Glauber dynamics of a lattice gas on the square–octagon lattice

Every site of the square–octagon lattice (each site has 2 square bonds and 1 linking bond) has a particle (●) or none (○). A configuration's weight has a factor 3/2 per square bond with both ends occupied, 0 per linking bond with both ends occupied and 2 per particle. At rate 1 each site is redrawn given the rest. Bound the generator's least nonzero decay rate Δ, for all large periodic systems whose sides are multiples of 6 cells.

All bounds and ranges are rounded outwards (lower limits down, upper ones up). The percentage width comes from the printed bounds.

Dobrushin's bound. A one-site difference between two coupled copies heals at rate 1. It spreads to a neighbour no faster than its influence, the total variation by which it changes that neighbour's law. So Δ ≥ 1 − Σ influence. Throughout, outside neighbours are treated as independent, even if shared or adjacent, which only adds cases. A site's law, as one neighbour (the partner) changes, with one row for each value of its odds:
other neighbours | odds ●:○ without the partner | P(●) if the partner is ●, ○ | influence
square bond:
square ●, linking ● | 0:1 | 0, 0 | 0
square ●, linking ○ | 3:1 | 9/11, 3/4 | 3/44
square ○, linking ○ | 2:1 | 3/4, 2/3 | 1/12
linking bond:
square ●● | 9:2 | 0, 9/11 | 9/11
square ●○ | 3:1 | 0, 3/4 | 3/4
square ○○ | 2:1 | 0, 2/3 | 2/3
Here 1 − (2·1/12 + 1·9/11) gives Δ ≥ 1/66.

Pairs. Minus the generator is a sum H of projectors hₓ = 1 − (conditional average over site x), which commute unless adjacent, so H² ≥ H + Σ{h,h′} over bonds. Also {h,h′} ≥ −c(h + h′), with c the two sites' maximal correlation given the rest. The largest distinct values:
bond | their odds without each other | joint weights | c²
square | 2:1, 2:1 | [[6,2], [2,1]] | 2²/(8·3·8·3) = 1/144
linking | 9:2, 9:2 | [[0,9], [9,2]] | 81²/(9·11·9·11) = 81/121
So the largest c on each bond equals the largest influence, and this gains nothing on Dobrushin.

The coefficient of h may depend on the other sites, which h leaves alone. An exact check shows {h,h′} + ah + a′h′ ≥ 0 with these a, listed by the site's odds without its partner, for partner ●, ○ (a dash where h vanishes):
square bond: 3:1 → 0.055, 0.115; 2:1 → 0.064, 0.131
linking bond: 9:2 → –, 0.819; 3:1 → –, 0.751; 2:1 → –, 0.667
Over its bonds, a site's a add up to 2·0.055 + 0.819 = 0.929 amid square ●●, linking ○; 0.115 + 0.064 + 0.751 = 0.93 amid square ●○, linking ○; 2·0.131 + 0.667 = 0.929 amid square ○○, linking ○. The largest possible sum is 0.93, so Δ ≥ 0.07.

Clusters. A semidefinite program shares the products in H² among the bonds and the connected sets of k sites, so that each set's Σb{h,h′} + Σah is ≥ 0 for every boundary. Then Δ ≥ 1 − Σa, summed over the sets that contain a site.
k | shapes | boundary cases | Δ ≥ (each a constant) | Δ ≥ (each a depends on the neighbours) | unknowns in the latter | seconds
2 | 2 | 11 | 0.0151 | 0.0721 | 7 | 0.02
3 | 2 | 40 | 0.0827 | 0.151 | 30 | 0.05
4 | 5 | 112 | 0.129 | 0.164 | 70 | 0.2
5 | 6 | 305 | 0.135 | 0.165 | 152 | 2
Without the positive products of non-neighbours, k = 5 gives 0.111.

Upper bound. Δ ≤ ⟨H²⟩/⟨H⟩ for any test function. Take Σεₓuₓ, with u = 1, 0 on ●, ○ and ε changing sign across linking bonds only. With dₓ = hₓuₓ, the ratio is 1 + 2Σ_bonds Re(ε*ε′)⟨dd′⟩/Σ_sites |ε|²⟨d²⟩. Each average lies between its extremes over all boundary conditions of a surrounding patch:
patch | ⟨d²⟩ | ⟨dd′⟩ square | ⟨dd′⟩ linking | Δ ≤
6 sites (0.01 s) | 0.085 to 0.131 | −0.00669 to −0.00291 | 0.0716 to 0.0889 | 0.410
10 sites (0.01 s) | 0.095 to 0.128 | −0.00625 to −0.00326 | 0.0743 to 0.0851 | 0.369
14 sites (0.02 s) | 0.1 to 0.121 | −0.00625 to −0.00361 | 0.0778 to 0.0815 | 0.298
20 sites (0.5 s) | 0.106 to 0.113 | −0.00536 to −0.00419 | 0.0785 to 0.0804 | 0.232
Per cell, the last is 1 + (−8·0.00419 − 4·0.0785)/(4·0.113). So 0.165 ≤ Δ ≤ 0.232, a width of 29% of the upper bound.